Symmetry sectors of spinless fermions on an octahedron

The bonds ⟨ij⟩ are 1–2, 1–3, 1–4, 1–5, 2–3, 2–4, 2–6, 3–5, 3–6, 4–5, 4–6, 5–6. N fermions have H = Σ [V nᵢnⱼ − t(cᵢ†cⱼ + cⱼ†cᵢ)]. Enclose the lowest eigenvalue E₀, and find its symmetry, for
  (a) N = 4; t = 1; V = −4
  (b) N = 4; t = −1; V = −2
  (c) N = 4; t = 1; V = 4

The distance from E₀ to the levels of any other sector is rounded down.

(a) Label each site by its occupation, and order the creation operators by site. A symmetry relabels them, and reordering gives a sign. Split the 15 states by their signs under the site swap (1 2)(3 4)(5 6), the site swap (1 5)(2 6)(3 4) and the site swap (1 6)(2 5)(3 4). In a sector, the amplitudes of a few configurations fix the rest, and each row below gives Hψ at one of them.

Sector (+ + +), on 111010, 110011: [[−18, 1], [8, −16]]. Its characteristic polynomial is x² + 34x + 280 = (x + 14)(x + 20). The lowest root is −20.

Sector (+ + −), on 111100, 111010, 101110: [[−20, −4, 0], [−1, −22, 1], [0, 4, −20]]. Its polynomial is x³ + 62x² + 1272x + 8640 = (x + 18)(x + 20)(x + 24). The lowest root is −24.

Sector (+ − +), on 111100, 111010, 101101: [[−20, −4, −2], [−1, −20, 1], [−2, 4, −16]]. Its polynomial is x³ + 56x² + 1028x + 6160 = (x + 14)(x + 20)(x + 22). The lowest root is −22.

Sector (+ − −), on 111010: one level, −20.

Sector (− + +), on 111010, 101110, 101101: [[−20, 1, −1], [4, −20, −2], [−4, −2, −16]]. Its polynomial is that of (+ − +).

Sector (− + −), on 111010: one level, −20.

Sector (− − +), on 111010: one level, −22.

Sector (− − −), on 111010: one level, −18.

So E₀ = −24, in sector (+ + −). Every level of the other sectors is at least 2.00 higher. A bound from the fully symmetric sector alone would have been false.

(b) Split the 15 states by their signs under the site swap (1 2)(3 4)(5 6), the site swap (1 5)(2 6)(3 4) and the site swap (1 6)(2 5)(3 4).

Sector (+ + +), on 111010, 110011: [[−12, −1], [−8, −8]]. Its polynomial is x² + 20x + 88. The lowest root is −10 − 2√3 ≈ −13.4641.

Sector (+ + −), on 111100, 111010, 101110: [[−10, 4, 0], [1, −8, −1], [0, −4, −10]]. Its polynomial is x³ + 28x² + 252x + 720 = (x + 6)(x + 10)(x + 12). The lowest root is −12.

Sector (+ − +), on 111100, 111010, 101101: [[−10, 4, 2], [1, −10, −1], [2, −4, −8]]. Its polynomial is x³ + 28x² + 248x + 704 = (x + 8)(x² + 20x + 88). The lowest root is −10 − 2√3 ≈ −13.4641.

Sector (+ − −), on 111010: one level, −10.

Sector (− + +), on 111010, 101110, 101101: [[−10, −1, 1], [−4, −10, 2], [4, 2, −8]]. Its polynomial is that of (+ − +).

Sector (− + −), on 111010: one level, −10.

Sector (− − +), on 111010: one level, −8.

Sector (− − −), on 111010: one level, −12.

So E₀ = −10 − 2√3 ≈ −13.4641, in sectors (+ + +), (+ − +) and (− + +). Every level of the other sectors is at least 1.46 higher.

(c) Split the 15 states by their signs under the site swap (1 2)(3 4)(5 6), the site swap (1 5)(2 6)(3 4) and the site swap (1 6)(2 5)(3 4).

Sector (+ + +), on 111010, 110011: [[22, 1], [8, 16]]. Its polynomial is x² − 38x + 344. The lowest root is 19 − √17 ≈ 14.8769.

Sector (+ + −), on 111100, 111010, 101110: [[20, −4, 0], [−1, 18, 1], [0, 4, 20]]. Each diagonal entry, less the sizes of the rest of its row, gives the start of a Gershgorin disc: 16, 16, 16. So no level is below 16.

Sector (+ − +), on 111100, 111010, 101101: [[20, −4, −2], [−1, 20, 1], [−2, 4, 16]]. Its polynomial is x³ − 56x² + 1028x − 6192 = (x − 18)(x² − 38x + 344). The lowest root is 19 − √17 ≈ 14.8769.

Sector (+ − −), on 111010: one level, 20.

Sector (− + +), on 111010, 101110, 101101: [[20, 1, −1], [4, 20, −2], [−4, −2, 16]]. Its polynomial is that of (+ − +).

Sector (− + −), on 111010: one level, 20.

Sector (− − +), on 111010: one level, 18.

Sector (− − −), on 111010: one level, 22.

So E₀ = 19 − √17 ≈ 14.8769, in sectors (+ + +), (+ − +) and (− + +). Every level of the other sectors is at least 1.12 higher.